Six quantum particles joined as a network of 6 bonds: bounds from springs

Six distinguishable particles of mass 1, except that number 6 has mass 10, move in the one-dimensional continuum at zero total momentum. They are bonded along 13, 23, 24, 25, 35, 46, and H = Σpᵢ²/2mᵢ + Σ_bonds v(r), with ħ = 1. Bound the ground-state energy E for v = ln r and v = r³.

Bounds are rounded outwards (lower ones down, upper ones up), and the constants in their formulas in the safe direction. Percentages come from the printed numbers.

If the kinetic energy is at least Σap², with each p conjugate to its bond, then E is at least the sum of the lowest levels e(a) of ap² + v. The naive split divides each particle's 1/2m equally among its bonds. Any springs kr²/2 on the bonds give a split that wastes nothing: if their ground state has ⟨r²⟩ = (1/2)D on a bond, then a = kD²/2 and p = Σₗ⟨rₗ·r⟩pₗ/⟨r²⟩ (optimized Hall–Post). In the tables D, a and e are rounded down in turn, and sums count each bond of a row. For k = 1 the normal modes' z = ω² solve 10z⁵ − 111z⁴ + 430z³ − 683z² + 400z − 45 = 0, and are 0.145, 1.01, 1.90, 3.67, 4.37, so Σω = ΣD ≈ 6.77.
bonds | naive a | D | a
13 | 1/2 + 1/6 = 2/3 | 1.327432 | 0.881037
23 | 1/6 + 1/6 = 1/3 | 1.074664 | 0.577451
24 | 1/6 + 1/4 = 5/12 | 1.216775 | 0.740270
25 | 1/6 + 1/4 = 5/12 | 1.114477 | 0.621029
35 | 1/6 + 1/4 = 5/12 | 1.121540 | 0.628925
46 | 1/4 + 1/20 = 3/10 | 0.918679 | 0.421985

For v = ln r, scaling gives e(a) ≥ −0.529838 + (ln a)/2. The best springs obey k ∝ 1/D, solved by iteration (0.04 s) and rounded.
bond | naive e | e at k = 1 | tuned k | D | a | e
13 | −0.7326 | −0.5932 | 0.52 | 1.8199 | 0.8611 | −0.6047
23 | −1.0792 | −0.8045 | 0.75 | 1.2618 | 0.5970 | −0.7878
24 | −0.9676 | −0.6803 | 0.64 | 1.4766 | 0.6977 | −0.7099
25 | −0.9676 | −0.7681 | 0.72 | 1.3133 | 0.6209 | −0.7682
35 | −0.9676 | −0.7618 | 0.71 | 1.3304 | 0.6283 | −0.7623
46 | −1.1319 | −0.9613 | 1 | 0.9468 | 0.4482 | −0.9311
Summing over bonds gives E ≥ −5.8465 (naive), −4.5692 (k = 1) and −4.5640 (tuned k). Parabolas α + 4.47 kr²/2 that touch v lie above it, so envelope theory gives Σα + (1/2)Σω ≤ −6.4627 + 2.8375 × √4.47, and E ≤ −0.4635. A Gaussian with variances sD has ⟨H⟩ ≤ 0.70936/s + 3 ln s − 2.9487, so E ≤ −4.2747 at s = 0.236. Write it as exp(−ρ²/4s). Any function of this hyperradius ρ sees at most −0.56749∇² + 6 ln ρ − 7.1376 in 5 dimensions, the operator that reproduces those terms, so E ≤ −4.3656. A sum of 50 Gaussians reaches −4.4870 (12 s).
Thus −4.5640 ≤ E ≤ −4.4870. Relative to ⟨T⟩ = 3, the three splits fall short by 45%, 2.7% and 2.6%, and the envelope misses by 134%. Tuning the springs closes 6% of the gap left at k = 1.

For v = r³, scaling gives e(a) ≥ 1.02294 a^(3/5). The best springs obey k ∝ √D, solved by iteration (0.05 s) and rounded.
bond | naive e | e at k = 1 | tuned k | D | a | e
13 | 0.8020 | 0.948083 | 1 | 1.330693 | 0.885371 | 0.950879
23 | 0.5291 | 0.735799 | 0.92 | 1.115592 | 0.572490 | 0.731999
24 | 0.6049 | 0.854051 | 0.97 | 1.245076 | 0.751853 | 0.862044
25 | 0.6049 | 0.768629 | 0.93 | 1.155774 | 0.621153 | 0.768722
35 | 0.6049 | 0.774478 | 0.93 | 1.162479 | 0.628381 | 0.774076
46 | 0.4967 | 0.609576 | 0.86 | 0.981932 | 0.414601 | 0.603154
Summing over bonds gives E ≥ 3.6425 (naive), 4.690616 (k = 1) and 4.690874 (tuned k). Parabolas α + 2.05 kr²/2 that touch v lie below it, so envelope theory gives Σα + (1/2)Σω ≥ −0.7876 + 3.2826 × √2.05, and E ≥ 3.9123. A Gaussian with variances sD has ⟨H⟩ ≤ 0.82066/s + 12.083 s^(3/2), so E ≤ 4.7169 at s = 0.29. Functions of its hyperradius see at most −0.65653∇² + 0.94649 ρ³ in 5 dimensions, so E ≤ 4.7057. A sum of 50 Gaussians reaches 4.6964 (7.0 s).
Thus 4.690874 ≤ E ≤ 4.6964. Relative to the best upper bound, the three splits fall short by 22%, 0.12% and 0.12%, and the envelope misses by 17%. Tuning the springs closes 4% of the gap left at k = 1.